Gap of a frustration-free condensate with 3 modes

N bosons with annihilators a, b, c have the Hamiltonian H/N, where H = B₁†B₁ + 2B₂†B₂ + B₃†B₃ + 2B₄†B₄ and
B₁ = a² − b²
B₂ = ab − b²
B₃ = ac − b²
B₄ = b² − bc
Bound the least nonzero level Δ as N → ∞.

All bounds are rounded outwards (lower ones down, upper ones up). The percentage width comes from the printed bounds.

H is a sum of positive terms hᵢⱼ, one for each pair of particles. On monomials in the creation operators it acts by differentiation, and is an integer matrix. Two particles: H = [[2,0,0,−2,0], [0,2,0,−4,0], [0,0,1,−2,0], [−2,−2,−1,12,−2], [0,0,0,−4,2]] on a²,ab,ac,b²,bc; and H = 0 on any other pair. So a pair term has norm at most 13.845.

Upper bounds. A condensate φ on which every B vanishes has zero energy. Move one boson to an eigenvector of the weighted sum of ∇B∇Bᵀ/|φ|². That state is an eigenstate of H/N up to an error of order 1/√N, so each nonzero eigenvalue x is at least Δ. For example, by amplitudes a:b:c,
0:0:1 has [[1,0,0], [0,2,0], [0,0,0]], x(x − 1)(x − 2) = 0, so Δ ≤ 1.
1:1:1 has [[7,−8,1], [−8,12,−4], [1,−4,3]]/3, x(3x² − 22x + 20) = 0, so Δ ≤ (11 − √61)/3 ≤ 1.064.

Lower bounds. H² sums products of pair terms that coincide (≥ 0), share one particle (T) or are disjoint (R ≥ 0). If T + tR ≥ κH for n particles and some fixed t, averaging over the n-subsets of N particles gives T + tR(n − 3)/(N − 3) ≥ κH(N − 2)/(n − 2). For large N the left side is at most H², so Δ ≥ κ/(n − 2). For n = 3, κ is the least generalized eigenvalue away from the zero mode. On the class of connected states on which H acts:
a³,a²b,a²c,ab²,abc,ac²,b³,b²c,bc²: H = [[6,0,0,−2,0,0,0,0,0], [0,6,0,−4,0,0,−6,0,0], [0,0,4,−2,0,0,0,−2,0], [−6,−4,−2,16,−2,0,−12,0,0], [0,0,0,−4,5,0,−6,−4,0], [0,0,0,0,0,2,0,−2,0], [0,−2,0,−4,−1,0,36,−4,0], [0,0,−2,0,−2,−2,−12,16,−4], [0,0,0,0,0,0,0,−4,4]], T = [[24,0,0,−16,0,0,24,0,0], [0,32,0,−16,4,0,−120,16,0], [0,0,10,−14,0,0,48,−12,0], [−48,−16,−14,154,−6,0,−420,44,0], [0,8,0,−12,20,0,−72,−12,0], [0,0,0,0,0,2,24,−10,0], [24,−40,16,−140,−12,8,912,−148,16], [0,16,−12,44,−6,−10,−444,146,−24], [0,0,0,0,0,0,48,−24,8]], κ = −0.3171
That proves nothing.

Lower bounds on Δ as n grows. Knabe's version uses only the n-particle gap ε and the pair term's norm, and the other columns are κ/(n − 2):
n | largest matrix | gap ε of H ≥ | Knabe (ε − 13.845)/(n − 2) | t = 0 | t = 1 | t = 100 | seconds
3 | 9 | 1.86 | none | fails (≈ −0.32) | fails (≈ −0.32) | fails (≈ −0.32) | 0.01
4 | 14 | 2.462 | none | fails (≈ −0.21) | fails (≈ −0.14) | 0.251 | 0.01
5 | 20 | 3.119 | none | fails (≈ −0.14) | 0.00774 | 0.559 | 0.02
7 | 35 | 4.701 | none | fails (≈ −0.037) | 0.238 | 0.867 | 0.02
10 | 65 | 7.68 | none | 0.0623 | 0.496 | 0.982 | 0.03
15 | 135 | 13.1 | none | 0.156 | 0.735 | 0.9963 | 0.08
25 | 350 | 23.23 | 0.408 | 0.240 | 0.866 | 0.9980 | 0.9

So 0.9980 ≤ Δ ≤ 1, a width of 0.20% of the upper bound. A worst state (uncertified) at n = 25, t = 100 has mean composition 4:≈0:96%, against 0:0:100% for the best condensate above.